Free energy of the Ising antiferromagnet on the square–octagon lattice with two types of bond

The infinite square–octagon lattice has sites A, B, C and D in each cell (x,y). With a bare letter meaning cell 0, the bonds of type 1 are the translates of A–B, A–C, B–D and C–D; those of type 2 are the translates of A–D(0,−1) and B–C(−1,0). Each site has a spin + or −, and δᵢⱼ is 1 for equal spins and 0 otherwise. The Boltzmann weight has a factor (1/2)^δᵢⱼ for each bond of type 1 and (1/10)^δᵢⱼ for each bond of type 2. Up to a shift of the energy's zero, that is H = −ΣJσᵢσⱼ with βJ₁ = −0.347 and βJ₂ = −1.151. Z sums these weights on a box of N sites with free boundaries. Bound p = lim (ln Z)/N, which is −βf per site.

Bounds are rounded outwards (lower ones down, upper ones up). Gaps and percentages come from the printed numbers.

Label sublattices by x + y mod 2, and give the states +, − independent probabilities (28/29, 1/29) on A₀, B₁, C₁ and D₀; (1/29, 28/29) on A₁, B₀, C₀ and D₁. By Gibbs–Bogoliubov, p is at least any state's entropy plus its mean log weight, here 0.1500 + 0.0666 ln(1/2) + 0.0333 ln(1/10), so p ≥ 0.0271.

Order the sites by y, then x, then letter, and write the weight as a product of one factor W per site, which depends on that site and on a few earlier ones, its shield. Summing over the last site turns its W into a number R(shield), and so on backwards, so each site multiplies Z by between min R and max R. Moving a positive factor from some sites in one W to their translates in another leaves p unchanged, and can make R more even. Each site is numbered 0, and its shield 1, 2, … is the first k of its list, but always includes those before the semicolon, with which it interacts.
A: D(0,−1); C(−1,0), D(1,−1), D(−1,0), D(2,−1), D(3,−1), D(−2,0), D(4,−1), D(−3,0), D(5,−1)
B: A, C(−1,0); D(1,−1), D(−1,0), D(2,−1), D(−2,0), D(3,−1), D(−3,0), D(4,−1), D(−4,0)
C: A; B, D(1,−1), D(2,−1), D(−1,0), D(3,−1), D(−2,0), D(4,−1), D(−3,0), D(5,−1)
D: C, B; D(−1,0), D(−2,0), D(1,−1), D(2,−1), D(−3,0), D(3,−1), D(−4,0), D(4,−1)
Shield states are listed up to reversing all spins.

With nothing moved, only the sites that interact with site 0 matter.
A: W = (1/10)^δ₀₁, and R = 1/10 + 1 = 11/10 always.
B: W = (1/2)^δ₀₁ · (1/10)^δ₀₂, so R(++) = 1/20 + 1 = 21/20, R(+−) = 1/2 + 1/10 = 3/5.
C: W = (1/2)^δ₀₁, and R = 1/2 + 1 = 3/2 always.
D: W = (1/2)^(δ₀₁ + δ₀₂), so R(++) = 1/4 + 1 = 5/4, R(+−) = 2×1/2 = 1.
Hence 11/10 × 3/5 × 3/2 × 1 ≤ e^(4p) ≤ 11/10 × 21/20 × 3/2 × 5/4, and −0.003 ≤ p ≤ 0.194.

At k = 2, move factors from 1,2 of B to 0,2 of A and 1,2 of D to 0,2 of C.
A: W = (1/10)^δ₀₁ · (5/3)^δ₀₂, so R(++) = 1/6 + 1 = 7/6, R(+−) = 1/10 + 5/3 = 53/30.
B: W = (1/2)^δ₀₁ · (1/10)^δ₀₂ · (3/5)^δ₁₂, so R(++) = 3/100 + 3/5 = 63/100, R(+−) = 1/2 + 1/10 = 3/5.
C: W = (1/2)^δ₀₁ · (5/4)^δ₀₂, so R(++) = 5/8 + 1 = 13/8, R(+−) = 1/2 + 5/4 = 7/4.
D: W = (1/2)^(δ₀₁ + δ₀₂) · (4/5)^δ₁₂, and R = 1/5 + 4/5 = 1 always.
Hence 7/6 × 3/5 × 13/8 × 1 ≤ e^(4p) ≤ 53/30 × 63/100 × 7/4 × 1, and 0.032 ≤ p ≤ 0.167.

At k = 3, move factors from 1,2 of A to 3,0 of C; 1,3 of A to 3,0 of D; 1,2 of B to 0,2 of A; 1,3 of C to 0,3 of A; 1,2 of C to 1,0 of B and 1,2 of D to 0,2 of C.
A: W = (1/10)^δ₀₁ · (13/8)^δ₁₂ · (17/15)^δ₁₃ · (11/6)^δ₀₂ · (7/6)^δ₀₃, so R(+++) = 0.394 + 1.842 = 2.236, R(++−) = 0.298 + 1.896 = 2.194, R(+−+) = 0.132 + 2.078 = 2.210, R(+−−) = 0.100 + 2.139 = 2.239.
B: W = (1/2)^δ₀₁ · (1/10)^δ₀₂ · (6/11)^δ₁₂ · (16/17)^δ₀₁, so R(+++) = R(++−) = 24/935 + 6/11 = 534/935, R(+−+) = R(+−−) = 8/17 + 1/10 = 97/170.
C: W = (1/2)^δ₀₁ · (8/13)^δ₀₃ · (6/7)^δ₁₃ · (17/16)^δ₁₂ · (6/5)^δ₀₂, so R(+++) = 0.336 + 0.911 = 1.247, R(++−) = 0.6375 + 0.6538 ≈ 1.291, R(+−+) = 0.2637 + 1.0286 ≈ 1.292, R(+−−) = 0.500 + 0.738 = 1.238.
D: W = (1/2)^(δ₀₁ + δ₀₂) · (15/17)^δ₀₃ · (5/6)^δ₁₂, so R(+++) = 25/136 + 5/6 = 415/408, R(++−) = 5/24 + 25/34 = 385/408, R(+−+) = R(+−−) = 15/34 + 1/2 = 16/17.
Hence, rounding outwards, 2.193 × 97/170 × 1.238 × 16/17 ≤ e^(4p) ≤ 2.239 × 534/935 × 1.293 × 415/408, and 0.094 ≤ p ≤ 0.130.

Next, arbitrary moved factors are optimized for each side separately, the lower one by a local search. The upper bound is then the Markov entropy decomposition, which replaces the entropy per site by that of a site given its shield. Gaps are relative to Δ = p + 0.2291, the gain over uniformly random states, which is 0.341 at the midpoint of the best bounds.
k | shield states | p ≥ | p ≤ | gap/Δ | time
1 | 6 | −0.003 | 0.194 | 58% | 0.07 s
2 | 8 | 0.039 | 0.165 | 37% | 0.08 s
3 | 16 | 0.098 | 0.124 | 7.6% | 0.1 s
4 | 32 | 0.104 | 0.120 | 4.7% | 0.1 s
6 | 128 | 0.1105 | 0.1130 | 0.73% | 0.2 s
8 | 512 | 0.11148 | 0.11205 | 0.17% | 0.6 s
10 | 2,048 | 0.11168 | 0.11184 | 0.047% | 16 s

The table's lower bounds first beat the product state's at k = 2. The Bethe approximation, 0.1065, lies 1.5% of Δ below the best lower bound. At k = 8, the upper bound is 0.194 with nothing moved, no better with one-site factors, 0.11230 with pairs, no better with triples and 0.11205 with four-site factors, as with all factors.

The local distribution that attains the k = 10 upper bound has, uncertified, ⟨δᵢⱼ⟩ = 0.302 on type 1 and ⟨δᵢⱼ⟩ = 0.087 on type 2, against 0.067 and 0.067 in the product state. With the weight (1/10)^(δᵢⱼ) changed to w^(δᵢⱼ), the bounds on p are these.
w | product state ≥ | k = 8 ≥ | k = 8 ≤
1/20 | 0.013 | 0.08911 | 0.09012
1/15 | 0.017 | 0.09665 | 0.09748
1/10 | 0.027 | 0.11148 | 0.11205
1/8 | 0.034 | 0.12238 | 0.12281
1/6 | 0.047 | 0.14012 | 0.14040
1/4 | 0.075 | 0.17407 | 0.17419